An undecomino in the magnetic field B = 2

· · ■ ·
■ ■ ■ ■
■ ■ ■ ■
■ ■ · ·

These unit squares have the origin at the picture's lower left corner. Bound the lowest eigenvalue λ₁ of the continuum (−i∇ − A)², with curl A = B and hard walls.

Bounds, including that on |A|, are rounded outwards (lower ones down, upper ones up). Percentages come from the printed bounds.

The flux is 2×11/2π = 3.50 quanta. Take A = B(0.1x − 0.6y + 1, 0.4x − 0.1y − 0.6).

hull corner | A/B | squared
(0, 3) | (−0.8, −0.9) | 1.45
(0, 0) | (1, −0.6) | 1.36
(2, 0) | (1.2, 0.2) | 1.48
(4, 1) | (0.8, 0.9) | 1.45
(4, 3) | (−0.4, 0.7) | 0.65
(3, 4) | (−1.1, 0.2) | 1.25
(2, 4) | (−1.2, −0.2) | 1.48

So |A| ≤ 1.22B, and by the triangle inequality no √λₙ moves faster than 1.22 per unit of B. If the bound so carried for level n exceeds Ritz value n − 1, Lehmann–Goerisch restores tight lower bounds below n. Each step thus spends at least one level. At B = 0, where Lehmann–Goerisch starts the chain from Liu's bound on a higher level, 2.4486 ≤ λ₁ ≤ 2.4489. Each row carries one bound to the next field, checks it against the Ritz value below it, and encloses λ₁ there.

at the old B | new B | carried bound | Ritz | λ₁
λ₂₅ ≥ 36.95 | 0.06 | (√36.95 − 0.0732)² ≥ 36.06 | λ₂₄ ≤ 35.30 | 2.449 to 2.450
λ₂₄ ≥ 35.06 | 0.16 | (√35.06 − 0.122)² ≥ 33.63 | λ₂₃ ≤ 33.09 | 2.451 to 2.453
λ₂₂ ≥ 32.24 | 0.18 | (√32.24 − 0.0244)² ≥ 31.96 | λ₂₁ ≤ 31.52 | 2.452 to 2.454
λ₂₁ ≥ 31.26 | 0.24 | (√31.26 − 0.0732)² ≥ 30.44 | λ₂₀ ≤ 29.77 | 2.456 to 2.457
λ₂₀ ≥ 29.56 | 0.32 | (√29.56 − 0.0976)² ≥ 28.50 | λ₁₉ ≤ 28.28 | 2.461 to 2.463
λ₁₉ ≥ 28.03 | 0.34 | (√28.03 − 0.0244)² ≥ 27.77 | λ₁₈ ≤ 27.38 | 2.463 to 2.464
λ₁₈ ≥ 27.24 | 0.46 | (√27.24 − 0.1464)² ≥ 25.73 | λ₁₇ ≤ 25.36 | 2.475 to 2.477
λ₁₇ ≥ 25.20 | 0.5 | (√25.20 − 0.0488)² ≥ 24.71 | λ₁₆ ≤ 24.52 | 2.480 to 2.482
λ₁₆ ≥ 24.28 | 0.58 | (√24.28 − 0.0976)² ≥ 23.32 | λ₁₅ ≤ 22.98 | 2.491 to 2.493
λ₁₅ ≥ 22.89 | 0.62 | (√22.89 − 0.0488)² ≥ 22.42 | λ₁₄ ≤ 22.06 | 2.497 to 2.499
λ₁₄ ≥ 21.95 | 0.72 | (√21.95 − 0.122)² ≥ 20.82 | λ₁₃ ≤ 20.54 | 2.515 to 2.516
λ₁₃ ≥ 20.50 | 0.82 | (√20.50 − 0.122)² ≥ 19.41 | λ₁₂ ≤ 19.34 | 2.534 to 2.536
λ₁₂ ≥ 19.17 | 1 | (√19.17 − 0.2196)² ≥ 17.29 | λ₁₁ ≤ 17.20 | 2.576 to 2.577
λ₁₁ ≥ 17.12 | 1.1 | (√17.12 − 0.122)² ≥ 16.12 | λ₁₀ ≤ 16.04 | 2.603 to 2.604
λ₁₀ ≥ 15.92 | 1.18 | (√15.92 − 0.0976)² ≥ 15.15 | λ₉ ≤ 14.92 | 2.626 to 2.627
λ₉ ≥ 14.88 | 1.3 | (√14.88 − 0.1464)² ≥ 13.77 | λ₈ ≤ 13.70 | 2.663 to 2.664
λ₈ ≥ 13.58 | 1.48 | (√13.58 − 0.2196)² ≥ 12.00 | λ₇ ≤ 11.88 | 2.726 to 2.727
λ₇ ≥ 11.84 | 1.6 | (√11.84 − 0.1464)² ≥ 10.85 | λ₆ ≤ 10.79 | 2.771 to 2.773
λ₆ ≥ 10.69 | 1.7 | (√10.69 − 0.122)² ≥ 9.907 | λ₅ ≤ 9.697 | 2.812 to 2.813
λ₅ ≥ 9.649 | 1.94 | (√9.649 − 0.2928)² ≥ 7.915 | λ₄ ≤ 7.816 | 2.919 to 2.920
λ₄ ≥ 7.787 | 2 | (√7.787 − 0.0732)² ≥ 7.383 | λ₃ ≤ 5.914 | 2.94805 to 2.94840

After 21 steps with 1381 quintic functions (7.5 s), 2.94805 ≤ λ₁ ≤ 2.94840, a width of 0.070% of the magnetic shift, which is about 2.94840 − 2.4486 = 0.4998. Also 4.124 ≤ λ₂ ≤ 4.126 and 5.912 ≤ λ₃ ≤ 5.914. The Landau bound λ₁ ≥ B reaches 68% of λ₁, and the diamagnetic bound, which is the field-free 2.4486, reaches 83%. Uncertified, the field-free state has the position covariance C ≈ [0.511, 0.122; 0.122, 0.256], so its shift B² det C/tr C ≈ 0.605 in the best linear gauge is 1.21 times the true one.